Spectral gap of wires joined as a complete graph K₅

The wires are BC, CE of length 1; AB, AC, AE, BE, DE of length 2; AD, BD, CD of length 3. The Hamiltonian is −d²/dx², with ψ continuous and outgoing slopes that add up to zero at each vertex, so λ₁ = 0. Bound the gap λ₂. Which wire's length matters most?

Bounds are rounded outwards (lower ones down, upper ones up). Percentages and ratios come from the printed bounds.

The closed walk AEDCEBDACBA uses every wire once, so the graph can be cut open into a ring of length 21: λ₂ ≥ 4π²/441 ≥ 0.0895.

From above, take ψ linear on each wire, with A = −7, B = −4, C = −3, D = 12, E = −3.

wire | ℓ | ∫ψ′² | ∫ψ | ∫ψ²
AB | 2 | 9/2 | −11 | 62
AC | 2 | 8 | −10 | 158/3
AD | 3 | 361/3 | 15/2 | 109
AE | 2 | 8 | −10 | 158/3
BC | 1 | 1 | −7/2 | 37/3
BD | 3 | 256/3 | 12 | 112
BE | 2 | 1/2 | −7 | 74/3
CD | 3 | 75 | 27/2 | 117
CE | 1 | 0 | −3 | 9
DE | 2 | 225/2 | 9 | 78
all | 21 | 2491/6 | −5/2 | 1888/3

With its mean removed, λ₂ ≤ (2491/6)/(1888/3 − (−5/2)²/21) = 34874/52839 ≤ 0.6601.

On all such functions, ∫ψ′² − 0.63∫ψ² has the diagonal (−0.05667, 0.6533, 1.363, −0.81, 1.03) and the off-diagonals −1.105 for ℓ = 1, −0.71 for ℓ = 2 and −0.6483 for ℓ = 3. Of its pivots −0.057, 9.55, 3.90, 0.271, 1.20, one is negative, so these functions' gap exceeds 0.63. The rest of a general ψ vanishes at the vertices, adds its energy without a cross term, and costs at least π²/9. By Cauchy–Schwarz, 1/λ₂ ≤ 1/0.63 + 9/π², so λ₂ ≥ 0.4001. Dividing the wires into equal elements, the same two arguments give:

length | nodes | lower | upper | width/upper | time
1 | 16 | 0.520 | 0.550 | 5.5% | 1 ms
1/2 | 37 | 0.5247 | 0.5318 | 1.3% | 2 ms
1/4 | 79 | 0.5256 | 0.5275 | 0.36% | 4 ms
1/8 | 163 | 0.52590 | 0.52635 | 0.085% | 10 ms

On a wire of length ℓ, a solution of energy k² is fixed by its end values, which allows an exact count. The number of levels below k² is Σ⌊kℓ/π⌋ plus the number of negative Gaussian pivots of the vertex matrix with diagonal Σ cot kℓ and off-diagonals −1/sin kℓ.

Here every kℓ is below π, so only the pivots count.

k | pivots, A to E | count
0.72524 | −0.329, 3.77, 4.11, 0.354, 0.00099 | 1
0.72525 | −0.329, 3.76, 4.11, 0.354, −0.00048 | 2

The count alone gives 0.525973 ≤ λ₂ ≤ 0.525988, and its lower bound is 5.9 times the first one.

Shortening a wire cannot lower λ₂. Here each in turn loses a length of 1/2.

wire | trial ψ at its vertices | new λ₂ ≥ | new λ₂ ≤ | change of midpoint
AD | −7, 12 | 0.56279 | 0.56280 | +7.0%
BD | −4, 12 | 0.56175 | 0.56176 | +6.8%
CD | −3, 12 | 0.56280 | 0.56281 | +7.0%
DE | 12, −3 | 0.57032 | 0.57033 | +8.4%
AC | −7, −3 | 0.54063 | 0.54064 | +2.8%
AE | −7, −3 | 0.54101 | 0.54102 | +2.9%
AB | −7, −4 | 0.54184 | 0.54185 | +3.0%
BC | −4, −3 | 0.52978 | 0.52979 | +0.72%
BE | −4, −3 | 0.53163 | 0.53164 | +1.1%
CE | −3, −3 | 0.52935 | 0.52936 | +0.64%

Among these, the largest rise is 8.4%, for DE.